Ground state of 25 particles with the inverse-cube repulsion 1/r³ on an open cylinder

25 identical classical particles lie on the cylinder ρ = 1, 0 ≤ z ≤ 4 (ρ is the distance from the z axis). Each of the 300 pairs adds v = 1/r³, with r the straight-line distance. Enclose the lowest energy E₀ over all configurations.

Bounds are rounded outwards (lower ones down, upper ones up). Gaps come from the printed bounds.

The tangent in r² at r = 3.23 gives v ≥ 0.074187 − 0.0042666r² (rounded outwards). All points lie in a ball of squared radius 5, so Σ_pairs r² ≤ 3125, and E₀ ≥ 8.9. A regular 25-gon at ρ = 1 has the distances 0.251, 0.497, 0.736, 0.964, 1.176, 1.369, 1.541, 1.689, 1.81, 1.902, 1.965, 1.996. Unrounded, they give v = 63.5, 8.13, 2.51, 1.12, 0.616, 0.390, 0.273, 0.208, 0.169, 0.145, 0.132, 0.126, so E₀ ≤ 1933.

The best of 600 numerical descents (point group Cs), with its particles grouped by place on the meridian, and with distances and energies from the unrounded positions:
particles | ρ | z | azimuths φ (°) | nearest r | Σv within
6 | 1 | 0 | 0 58 120 181 239 300 | 0.98 to 1.02 | 7.5433
4 | 1 | 1.03 to 1.06 | 80 159 255 344 | 1.09 to 1.1 | 1.7061
4 | 1 | 1.83 to 1.98 | 34 120 205 300 | 1.09 to 1.15 | 1.6642
5 | 1 | 2.85 to 2.98 | 6 78 161 233 300 | 1.09 to 1.13 | 3.8748
6 | 1 | 4 | 31 90 149 208 269 331 | 0.98 to 1 | 7.5425
Pairs between rows add 7.3095 (1 with 2), 2.0961 (1 with 3), 0.9321 (1 with 4), 0.4769 (1 with 5), 6.3729 (2 with 3), 1.8270 (2 with 4), 0.7058 (2 with 5), 6.3699 (3 with 4), 1.6075 (3 with 5), 8.1725 (4 with 5). The total, verified and rounded up, gives E₀ ≤ 58.21.

Let K(x, x′) = Σ_m K_m(s, s′) cos m(φ − φ′), s being the place on the meridian. If each K_m is a positive semidefinite form in a few functions of s, then Σ_ij K, with i = j included, is a sum of squares. Subtracting it and sharing the one-body terms among the pairs gives E₀ ≥ 300 min [v − 2K(x, x′) + W(x) + W(x′)] with W = −K(x, x)/24. With functions adapted to the trial configuration above, a semidefinite program picks K at sampled positions, and the minimum is then bounded rigorously on small cells that cover all positions. Its dual, the relaxed optimum, is a pair distribution that no configuration need have. The table gives its (uncertified) particle count and mean z in zones cut midway between the rows above. Gaps are relative to 25a|v′(a)| = 57.9, with a = 1.09 the median nearest distance.
functions for m = 0, 1, … | relaxed optimum | lower bound | gap | seconds
5 3 2 | 8.73 at ≈0, 0.41 at 1.33, 5.3 at 1.88, 1.78 at 2.52, 8.78 at 4 | 34.4 | 41% | 9.2
6 5 4 2 | 7.03 at 0.01, 2.82 at 1.03, 5.16 at 1.98, 3.05 at 2.95, 6.94 at 4 | 47.3 | 19% | 9.9
9 7 7 5 4 1 | 6.29 at ≈0, 3.59 at 1.07, 3.92 at 1.84, 4.95 at 2.81, 6.25 at 4 | 55.87 | 4.0% | 7.1
11 10 10 9 8 7 5 2 | 5.76 at ≈0, 4.58 at 1.04, 4.33 at 2, 4.58 at 2.96, 5.75 at 4 | 57.58 | 1.1% | 13
13 12 11 11 10 9 7 6 2 | 5.76 at ≈0, 4.57 at 1.04, 4.33 at 2, 4.58 at 2.96, 5.76 at 4 | 57.64 | 0.98% | 20

A harmonic costs nothing on a thin ring where its own sum vanishes. On the trial's first row of 6, the unrounded angles give Σ_ij cos m(φ − φ′) = 0.0006, 0.01, 1×10⁻⁵, 0.04, 0.01, 35.78, 0.03, 0.14 for m = 1 to 8. Of the best kernel's gap of 0.57 (with shares from unrounded values), 41% is the trial's Σ_ij K, led by m = 5 (16%), m = 0 (9%), m = 4 (7%) and m = 1 (5%). Passing from sampled positions to whole cells loses 14%, and the rest is pairs above the minimum.

The number n of particles with 0.5 < z < 3.5 is 13 in the trial and 13.48 in the best kernel's relaxed optimum. Once n is fixed, pairs with two, one or no particles there can have separate minima. For n = 13 a new kernel gives 78 × 0.17321 + 156 × 0.19198 + 66 × 0.21626 ≥ 57.73. One more kernel is made for n = 0 to 12 together and one for n = 14 to 25 together (114 s in all), and each n takes the best bound from any kernel, the earlier ones included:
n | E, at least
0 to 10 | 60.50
11 | 59.45
12 | 58.40
13 | 57.73
14 | 57.76
15 | 58.16
16 to 25 | 58.53
Bounds above 58.21 rule out all but n = 13 to 15 for a ground state. In all, 57.73 ≤ E₀ ≤ 58.21, a gap of 0.83% against the tangent's 85%.